6 repelling beads joined by 10 springs

Classical beads a to f move in a plane. Each of the springs ab, ae, bc, bd, be, bf, cd, de, df, ef has the energy r²/2, and each of the 15 pairs of beads adds 1/r², r being their distance. Springs can cross. Enclose the lowest energy E₀.

Bounds are rounded outwards (lower ones down, upper ones up), the best c down, and energies in other dimensions up. Unless stated otherwise, gaps come from the printed bounds, and shares of the gap are rounded so that they add up.

For any w > 0, 1/r² ≥ m(w) − wr²/2 with m = √(2w), and equality at w = 2/r⁴. Giving each pair a weight w leaves Σ m(w) plus a quadratic form in the positions, with the matrix Ω = L − L(w), where L is the springs' graph Laplacian and L(w) that of the weights. So Ω ⪰ 0 proves E₀ ≥ Σ m(w).

Equal weights. The degrees are 2, 5, 2, 4, 4, 3, and det(λ − L) = λ(λ − 6)(λ² − 7λ + 9)(λ² − 7λ + 11). Its lowest nonzero root, 1.6972, must cover the eigenvalue 6w of L(w), so w = 0.2828 (rounded down) and E₀ ≥ 11.28.

Paths. There are 10, 5 pairs at graph distances D = 1, 2. Try w = c/D⁴. By Cauchy–Schwarz a pair's r² is at most D times the sum of r² along a shortest path, so it loads each spring there by c/D³, shared equally among such paths. The loads, divided by c, are
ab bc: 1 + 2/8 = 1.25
ae bf cd de: 1 + 1/8 = 1.125
bd be df ef: 1 + (1/2)/8 = 1.0625
Loads up to 1 keep Ω ⪰ 0, so c ≈ 0.8000. The unrounded c gives m ≈ 1.2649, 0.3162 and E₀ ≥ 14.23. Testing Ω directly allows c = 0.8632, for 14.78.

Free weights. E is convex in the Gram matrix of the beads, so its minimum in 5 dimensions is easy to find, and its unrounded distances give the best w, here rounded down.
pairs | D | r | w | m | r in 2D
ab bc | 1 | 1.293 | 0.715 | 1.1958 | 1.28
ae cd | 1 | 1.247 | 0.827 | 1.2861 | 1.23
bd be | 1 | 1.164 | 1.08 | 1.4697 | 1.07
bf | 1 | 1.277 | 0.75 | 1.2247 | 1.54
de | 1 | 1.274 | 0.759 | 1.2321 | 1.51
df ef | 1 | 1.200 | 0.964 | 1.3885 | 1.08
ac | 2 | 2.431 | 0.0572 | 0.3382 | 2.45
ad ce | 2 | 2.157 | 0.0924 | 0.4299 | 2.28
af cf | 2 | 2.060 | 0.111 | 0.4712 | 2.27
Ω has the diagonal 0.197, 0.66, 0.197, 0.278, 0.278, 0.1, and exact elimination finds only the positive pivots 0.197, 0.249, 0.02, 0.009, 0.003. So E₀ ≥ 15.27. Weights of 14 digits (<0.01 s) give 15.29, and with the best of 150 descents in 2D,
15.29 ≤ E₀ ≤ 15.59.

Relative to the upper bound, the gap is 28% with equal weights, 8.7% with paths, 5.2% with the best c and 1.9% with free weights. The relaxed optimum spans 3 dimensions (numerically), with Σx² = 3.77, 2.14, 0.592 along its principal axes. The trial has Σx² = 4.15, 2.90. Of the gap, from unrounded values, 2.6% is the quadratic form Ω, and the tangents lose 97.4%, led by the rows of bf (29.2%), de (25.3%) and df (19.9%). The best energies found in 1D (20.82) and in 3D (15.30) obey the same bound.